A rational local energy for a well with an algebraic tail in three dimensions

(a) A particle in three dimensions has H = −∇² + V with V = −60/(1 + r²) + 1/(1 + r²)² (ħ²/2m = 1). E₀ is its lowest energy. Bound E₀ by Barta's inequality, with a polynomial factor in the positive function, and by a trial state.
(b) As in (a), with V = −60/(1 + r²) + 6/(1 + r²)².
(c) As in (a), with V = −60/(1 + r²) + 16/(1 + r²)².

Bounds are rounded outwards (lower ones down, upper ones up). Gaps and percentages come from the rounded numbers as printed.

(a) The ground state has no node, so work among radial states. Here ∇²ψ = ψ″ + 2ψ′/r, with weight r². Put y = 1/(1 + r²) ∈ (0, 1], so that y′ = −2ry², r² = 1/y − 1 and V = y² − 60y.

If ψ > 0 and U = Hψ/ψ, the energy of any gψ is ∫ψ²(g′² + Ug²) with the same weight, so E₀ ≥ inf U.

Take ψ = φ = y^(7/2). Then
  ψ′/φ = −7ry
  ∇²ψ/φ = 42y − 63y²
  U = 64y² − 102y
  U + 122/3 = 122/3 − 102y + 64y² = 64(y − 51/64)² + 5/192 ≥ 0
so E₀ ≥ −122/3 > −40.667.

Take ψ = (1 − 21y/40)φ with φ = y^(43/10). Then
  ψ′/φ = r(1113y²/200 − 43y/5)
  ∇²ψ/φ = 1634y/25 − 18073y²/125 + 70119y³/1000
  U = (−3134y/25 + 44271y²/250 − 17661y³/250)/(1 − 21y/40)
  (40 − 21y)(U + 40) = 1600 − 29272y/5 + 177084y²/25 − 70644y³/25 = (y − 3/4)²(71093/25 − 70644y/25) + 163/400 + 67y/100 + y² ≥ 0
so E₀ ≥ −40.

Upper bound. The mean energy of any trial state is at least E₀. The state ψ = y^a has ⟨yⁿ⁺¹⟩/⟨yⁿ⟩ = (4a + 2n − 3)/(2(2a + n)), and kinetic energy 3a(4a − 3)/(2(2a + 1)). So ⟨H⟩ = 3a(4a − 3)/(2(2a + 1)) − 15(4a − 3)/a + (4a − 1)(4a − 3)/(8a(2a + 1)), which has a minimum near a = 3.89, and a = 4 gives E₀ ≤ 26/3 − 195/4 + 65/96 = −1261/32 < −39.406.

A more flexible state does better. Take ψ = (1 − 5y/8)φ with φ = y^(19/4), so that ψ′/φ = r(115y²/16 − 19y/2). Averaging over the normalized φ², ⟨yⁿ⁺¹⟩/⟨yⁿ⟩ = 2(n + 8)/(2n + 19), so ⟨y⟩ = 16/19, ⟨y²⟩ = 96/133, ⟨y³⟩ = 1920/3059 and ⟨y⁴⟩ = 8448/15295. Then
  norm = ⟨1 − 5y/4 + 25y²/64⟩ = 1 − 20/19 + 75/266 = 61/266
  kinetic = ⟨361y/4 − 3629y²/16 + 48185y³/256 − 13225y⁴/256⟩ = 76 − 1146/7 + 31425/266 − 3795/133 = 503/266
  potential = ⟨−60y + 76y² − 395y³/16 + 25y⁴/64⟩ = −960/19 + 384/7 − 47400/3059 + 660/3059 = −33492/3059
and E₀ ≤ (503/266 − 33492/3059)/(61/266) = −55415/1403 < −39.497.

So −40.000 ≤ E₀ ≤ −39.497, a gap of 2.6% of the zero-point energy (19.5). Numerically (uncertified) E₀ ≈ −39.5115. On the same scale the lower bounds −40.667 and −40.000 miss it by 5.9% and 2.5%, and the upper bounds −39.406 and −39.497 by 0.54% and 0.074%.

(b) Put y = 1/(1 + r²) ∈ (0, 1], so that y′ = −2ry², r² = 1/y − 1 and V = 6y² − 60y.

Take ψ = φ = y³. Then
  ψ′/φ = −6ry
  ∇²ψ/φ = 30y − 48y²
  U = 54y² − 90y
  U + 75/2 = 75/2 − 90y + 54y² = 54(y − 5/6)² ≥ 0
so E₀ ≥ −75/2 = −37.5.

Take ψ = (1 − y/2)φ with φ = y^(31/8). Then
  ψ′/φ = r(39y²/8 − 31y/4)
  ∇²ψ/φ = 837y/16 − 3783y²/32 + 1833y³/32
  U = (−1797y/16 + 4935y²/32 − 1929y³/32)/(1 − y/2)
  (2 − y)(U + 147/4) = 147/2 − 2091y/8 + 4935y²/16 − 1929y³/16 = (1 − y)[(1929/16)(y − 501/643)² + 3165/10288] ≥ 0
so E₀ ≥ −147/4 = −36.75.

Upper bound. The state ψ = y^a has ⟨yⁿ⁺¹⟩/⟨yⁿ⟩ = (4a + 2n − 3)/(2(2a + n)), and kinetic energy 3a(4a − 3)/(2(2a + 1)). So ⟨H⟩ = 3a(4a − 3)/(2(2a + 1)) − 15(4a − 3)/a + 3(4a − 1)(4a − 3)/(4a(2a + 1)), which has a minimum near a = 3.65, and a = 7/2 gives E₀ ≤ 231/32 − 330/7 + 429/112 = −1155/32 < −36.093.

A more flexible state does better. Take ψ = (1 − 2y/3)φ with φ = y^(9/2), so that ψ′/φ = r(22y²/3 − 9y). Averaging over the normalized φ², ⟨yⁿ⁺¹⟩/⟨yⁿ⟩ = (2n + 15)/(2(n + 9)), so ⟨y⟩ = 5/6, ⟨y²⟩ = 17/24, ⟨y³⟩ = 323/528 and ⟨y⁴⟩ = 2261/4224. Then
  norm = ⟨1 − 4y/3 + 4y²/9⟩ = 1 − 10/9 + 17/54 = 11/54
  kinetic = ⟨81y − 213y² + 1672y³/9 − 484y⁴/9⟩ = 135/2 − 1207/8 + 6137/54 − 24871/864 = 1285/864
  potential = ⟨−60y + 86y² − 104y³/3 + 8y⁴/3⟩ = −50 + 731/12 − 4199/198 + 2261/1584 = −14039/1584
and E₀ ≤ (1285/864 − 14039/1584)/(11/54) = −70099/1936 < −36.208.

So −36.750 ≤ E₀ ≤ −36.208, a gap of 3.0% of the zero-point energy (17.8). Numerically (uncertified) E₀ ≈ −36.2278. On the same scale the lower bounds −37.500 and −36.750 miss it by 7.1% and 2.9%, and the upper bounds −36.093 and −36.208 by 0.76% and 0.11%.

(c) Put y = 1/(1 + r²) ∈ (0, 1], so that y′ = −2ry², r² = 1/y − 1 and V = 16y² − 60y.

Take ψ = φ = y^(5/2). Then
  ψ′/φ = −5ry
  ∇²ψ/φ = 20y − 35y²
  U = 51y² − 80y
  U + 251/8 = 251/8 − 80y + 51y² = 51(y − 40/51)² + 1/408 ≥ 0
so E₀ ≥ −251/8 > −31.38.

Take ψ = (1 − y/2)φ with φ = y^(13/4). Then
  ψ′/φ = r(17y²/4 − 13y/2)
  ∇²ψ/φ = 143y/4 − 697y²/8 + 357y³/8
  U = (−383y/4 + 1065y²/8 − 421y³/8)/(1 − y/2)
  (2 − y)(U + 245/8) = 245/4 − 1777y/8 + 1065y²/4 − 421y³/4 = (y − 3/4)²(34151/320 − 421y/4) + (529/320)(y − 79/92)² ≥ 0
so E₀ ≥ −245/8 > −30.63.

Upper bound, from the last function. Averaging over the normalized φ², ⟨yⁿ⁺¹⟩/⟨yⁿ⟩ = 2(n + 5)/(2n + 13), so ⟨y⟩ = 10/13, ⟨y²⟩ = 8/13, ⟨y³⟩ = 112/221 and ⟨y⁴⟩ = 1792/4199. Then
  norm = ⟨1 − y + y²/4⟩ = 1 − 10/13 + 2/13 = 5/13
  kinetic = ⟨169y/4 − 195y²/2 + 1173y³/16 − 289y⁴/16⟩ = 65/2 − 60 + 483/13 − 1904/247 = 961/494
  potential = ⟨−60y + 76y² − 31y³ + 4y⁴⟩ = −600/13 + 608/13 − 3472/221 + 7168/4199 = −56216/4199
and E₀ ≤ (961/494 − 56216/4199)/(5/13) = −19219/646 < −29.75.

So −30.63 ≤ E₀ ≤ −29.75, a gap of 6.3% of the zero-point energy (14.0). Numerically (uncertified) E₀ ≈ −29.987. On the same scale the lower bounds −31.38 and −30.63 miss it by 10% and 4.6%, and the upper by 1.7%.